Moment hierarchy for the spin-1/2 XY model in a field on the doubly decorated square lattice, J = (1, 1), h = 0.5

Spins 1/2 with Pauli matrices X, Y, Z sit on the infinite square lattice with two extra sites in a row on every bond. Its 2D cell has five sites (A, B1 to B4), and B2(−1,0) is B2 shifted by (−1,0) cells. Each cell's six bonds form two symmetry classes:
class 1, J₁ = 1: A–B1, A–B2, A–B3, A–B4 (making four-arm stars)
class 2, J₂ = 1: B1–B2(−1,0), B3–B4(0,−1) (making dimers)
H = Σ J (XᵢXⱼ + YᵢYⱼ) − h Σ Zᵢ counts each bond once, with h = 0.5. Bound the ground-state energy per site, e.

Bounds and proved ranges are rounded outwards (lower ends down, upper ends up). Gaps and percentages come from the printed numbers.

Let t₁, t₂ be the means of ⟨XX + YY⟩ over each class and m(A), m(B) those of ⟨Z⟩ over each letter's sites. Then e = 0.8 t₁ + 0.4 t₂ − 0.1 m(A) − 0.4 m(B). Averaged over spin rotations about z, a bond has ⟨XX⟩ = ⟨YY⟩ = t/2. Squares give a first bound. Products are symmetrized, so that anticommuting strings cancel, and a string outside H is bounded by ±1.
Call A site 0 and B1, B2, B3, B4 sites 1 to 4, with T₁ = X₀X₁+X₀X₂+X₀X₃+X₀X₄+Y₀Y₁+Y₀Y₂+Y₀Y₃+Y₀Y₄ and T₂ = Z₀. For V = 6.4 + T₁ − 0.8 T₂,
  0 ≤ V² = 40.96 + 12.8 T₁ − 10.24 T₂ + T₁² − 1.6 T₁T₂ + 0.64 T₂².
On average T₁ = 4t₁, T₂ = m(A), T₁² ≤ 40, T₁T₂ = 0 and T₂² = 1, so 51.2 t₁ − 10.24 m(A) ≥ −81.6.
Call B1 site 0 and A, B2(−1,0) sites 1 to 2, with T₁ = X₀X₁+Y₀Y₁, T₂ = X₀X₂+Y₀Y₂ and T₃ = Z₀. For V = −3.2 − 0.8 T₁ − T₂ + T₃,
  0 ≤ V² = 10.24 + 5.12 T₁ + 6.4 T₂ − 6.4 T₃ + 0.64 T₁² + 1.6 T₁T₂ − 1.6 T₁T₃ + T₂² − 2T₂T₃ + T₃².
On average T₁ = t₁, T₂ = t₂, T₃ = m(B), T₁² ≤ 4, T₁T₂ ≤ 2, T₁T₃ = 0, T₂² ≤ 4, T₂T₃ = 0 and T₃² = 1, so 5.12 t₁ + 6.4 t₂ − 6.4 m(B) ≥ −21.
Multiplying by 0.009375 and 0.0625 and adding gives e ≥ −2.0775 + R, with the remainder R = −0.004 m(A). Since m(A) ≤ 1, R ≥ −0.004. So e ≥ −2.0815.

Any state bounds e from above. These repeat a unit along the given cell vectors, perhaps with commuting or disjoint gates on top, so that interval arithmetic can evaluate them on the infinite lattice.
optimized unit | repeated by | e ≤
ten unentangled spins | (1,1) (1,−1) | −1.2560
ten spins with 12 commuting gates exp(−iθSᶻSᶻ), one a bond, in local axes | (1,1) (1,−1) | −1.4186
one 11-site and one 9-site cluster | (2,−2) (1,1) | −1.3971
one 10-site cluster joined by two 4-site and one 2-site gate | (1,1) (1,−1) | −1.4456

The matrix ⟨P†Q⟩ over any list of operators is positive semidefinite in every state. A ground state averaged over symmetries keeps its energy, so entries can be equated under translations and 8 point operations, and many vanish or coincide by spin symmetries and time reversal. Optimizing over the remaining entries, or moments, is a semidefinite program, whose dual certificate is verified in interval arithmetic. Lists are centred on A and B1, with 1 included, and reach is the sum of an operator's sites' distances from the centre, in bonds. For example, with A, B1, B2, B3 as sites 0 to 3, the matrix's real part includes
P \ Q | X₀ | X₁ | X₂ | iZ₀Y₂ | iZ₀Y₃
X₀ | 1 | (1/2)t₁ | (1/2)t₁ | (1/2)t₁ | (1/2)t₁
X₁ | (1/2)t₁ | 1 | ⟨X₁X₂⟩ | 0 | 0
X₂ | (1/2)t₁ | ⟨X₁X₂⟩ | 1 | −⟨Z₀Z₂⟩ | 0
iZ₀Y₂ | (1/2)t₁ | 0 | −⟨Z₀Z₂⟩ | 1 | ⟨Y₂Y₃⟩
iZ₀Y₃ | (1/2)t₁ | 0 | 0 | ⟨Y₂Y₃⟩ | 1

rung | operators added (how many at each centre) | moments | e ≥ | relative gap to −1.4456 | uncertified t₁, t₂, m(A), m(B) | seconds
1 | X, Y, Z to reach 1 (15+9); H's own bond strings to reach 1 (8+4) | 16 | −1.7334 | 20% | −1.32, −1.44, 0.17, 0.22 | <0.1
2 | X, Y, Z to reach 5 (111+93); H's own bond strings to reach 5 (24+24) | 219 | −1.7334 | 20% | −1.32, −1.44, 0.17, 0.22 | 0.2
3 | other Pauli strings on bonds to reach 3 (56+42) | 420 | −1.5202 | 5.2% | −1.10, −1.43, 0.09, 0.15 | 0.6
4 | products of spins two steps apart to reach 2 (90+45) | 779 | −1.4994 | 3.7% | −1.07, −1.42, 0.09, 0.15 | 1
5 | three-spin products to reach 2 (162+27) | 1245 | −1.4927 | 3.3% | −1.07, −1.42, 0.09, 0.15 | 3
6 | X, Y, Z to reach 7 (195+177); other Pauli strings on bonds to reach 5 (84+84); products of spins two steps apart to reach 4 (126+126); three-spin products to reach 5 (270+216) | 4289 | −1.4788 | 2.3% | −1.06, −1.40, 0.09, 0.15 | 43
Three-spin products live on connected triples. Here and below, a list inherits the bound of any list that it contains, where that is higher than its own solve gave.

Starting from rung 5's −1.4927, each group of operators is either dropped or extended by one shell, and the extensions' gains were used to choose rung 6:
operators | e ≥ if dropped | next reach (how many) | moments | e ≥ if extended
X, Y, Z | −1.5243 | 6 (135+141) | 1606 | −1.4891
H's own bond strings | −1.4938 | 7 (48+36) | 1459 | −1.4924
other Pauli strings on bonds | −1.5069 | 5 (84+84) | 1572 | −1.4882
products of spins two steps apart | −1.5024 | 4 (126+126) | 1715 | −1.4895
three-spin products | −1.4994 | 3 (270+135) | 1521 | −1.4886
Dropping X, Y, Z costs most, 0.0316 or 67% of that rung's gap. Of the extensions that were run, that of other Pauli strings on bonds gains most, 0.0045 or 9.6% of that rung's gap. Adding other Pauli strings on bonds gained 0.2132 at first, but only 0.0142 of that is lost by dropping them now.

Rung 6 raises the −2.0815 worked out above to −1.4788, with a separate certificate that isn't printed. So −1.4788 ≤ e ≤ −1.4456, which is 0.1896 to 0.2228 below the unentangled state's −1.2560. Diagonalizing 10 sites with periods (1,1) (1,−1) gives an uncertified −1.4970, which the lower bound rules out for the infinite lattice. Minimizing and maximizing a mean under rung 5 and e ≤ −1.4456 bounds it too.
symmetry-averaged mean | rung 6, uncertified | best trial state | proved range
t₁ | −1.061 | −1.057 | −1.174 to −0.885
t₂ | −1.402 | −1.305 | −1.693 to −1.011
m(A) | 0.091 | 0.087 | not run
m(B) | 0.150 | 0.174 | −0.048 to 0.380
XX on A–B1(1,0) (2 steps) | 0.428 | not run | 0.306 to 0.523
XX on A–A(1,0) (3 steps) | −0.384 | not run | −0.594 to −0.088
XX on A–B1(0,1) (4 steps) | 0.357 | not run | 0.018 to 0.533
XX on A–B1(−1,0) (4 steps) | 0.357 | not run | not run

At other values of h, rung 5 and a state with commuting gates, its repeating unit and angles chosen afresh for each row, give these bounds, beside the rung's uncertified means:
h | e ≥ | e ≤ | relative gap | t₁ | t₂ | m(A) | m(B) | XX on A–B1(1,0)
0.1 | −1.4620 | −1.3815 | 5.8% | −1.07 | −1.51 | 0.02 | 0.03 | 0.43
0.3 | −1.4719 | −1.3938 | 5.6% | −1.07 | −1.48 | 0.05 | 0.08 | 0.43
0.7 | −1.5265 | −1.4569 | 4.8% | −1.07 | −1.32 | 0.12 | 0.23 | 0.43
0.9 | −1.5755 | −1.5096 | 4.4% | −1.06 | −1.18 | 0.14 | 0.32 | 0.42
1.3 | −1.7244 | −1.6610 | 3.8% | −1.00 | −0.83 | 0.19 | 0.52 | 0.38